Proving the ground-state spin of a seven-site cluster with 15 bonds as a site energy varies

The seven sites have one orbital each, and the 15 bonds are 1–2–…–7, 1–3, 1–4, 1–6, 1–7, 2–7, 3–6, 3–7, 4–6 and 4–7. The Hamiltonian is H = −t Σ hᵢⱼ + U Σ nᵢ↑nᵢ↓ + V Σ (nᵢ − 1)(nⱼ − 1), where hᵢⱼ = Σσ (c†ᵢσ cⱼσ + h.c.) hops along a bond. Here t = 1, U = 8 and V = 2 on the bonds, so energies are in units of t.

Let H(λ) be this Hamiltonian with the energy of site 5 raised by λ. E(S) is the finite model's lowest energy with seven electrons and total spin S. Which spin is lowest at each point of 4 ≤ λ ≤ 6?

Lower bounds are rounded down, intervals where the spin is proved are rounded inwards, and those that contain a crossing outwards. Percentages come from the printed intervals.

Values on a grid prove nothing in between, but each E is a minimum of functions linear in λ, and so is concave. It therefore lies above the chord through any two lower bounds, between their points, and below the straight line ⟨H(λ)⟩ of any one trial state, whose slope is that state's occupation of the shifted sites. The lower bounds below come from verified Cholesky factorizations (the numbers of multiplets are 784 for S = 1/2 and 392 for S = 3/2; 0.6 s in all), and the lines from the lowest state at each point, rounded upwards.

λ | E(1/2) ≥ | line above E(1/2) | E(3/2) ≥ | line above E(3/2) | other spins ≥
4 | −0.0102 | −2.9097 + 0.7249λ | 0.1861 | −2.2918 + 0.6196λ | 1.0156
5 | 0.6370 | −2.1732 + 0.5621λ | 0.7082 | −1.4226 + 0.4262λ | 1.5463
5.5 | 0.8951 | −1.6907 + 0.4702λ | 0.8996 | −0.9804 + 0.3419λ | 1.7308
6 | 1.1079 | −1.1852 + 0.3822λ | 1.0526 | −0.5829 + 0.2727λ | 1.8734

The lines above E(1/2) from λ = 4 and 5 meet at λ ≈ 4.524, at a height of 0.3697. The nearest rival chord, under E(3/2), is at 0.4597 there and clears both ends too, so S = 1/2 on that whole interval. Between λ = 5.5 and 6, the chord under E(3/2) minus the line −1.6907 + 0.4702λ above E(1/2) goes from 0.0042 to −0.0779, which gives S = 1/2 from 5.5 up to 5.52. Between λ = 6 and 5.5, the chord under E(1/2) minus the line −0.5829 + 0.2727λ above E(3/2) goes from 0.0546 to −0.02185, which gives S = 3/2 from 6 down to 5.643. The points were chosen one at a time, each near the middle of a long stretch that was still open. Using every interval's chords and the lines from its two ends, they decide this much:

point added | proved | share of the range left open
4 and 6 | S = 1/2 on (4, 4.67); S = 3/2 on (5.81, 6) | 57%
5 | S = 1/2 on (4, 5.32); S = 3/2 on (5.73, 6) | 21%
5.5 | S = 1/2 on (4, 5.52); S = 3/2 on (5.56, 6) | 2.0%

The doublet and the quartet cross somewhere in 5.52 ≤ λ ≤ 5.56. At λ = 5.5 their lines' slopes are 0.4702 and 0.3419, so raising λ favours the quartet.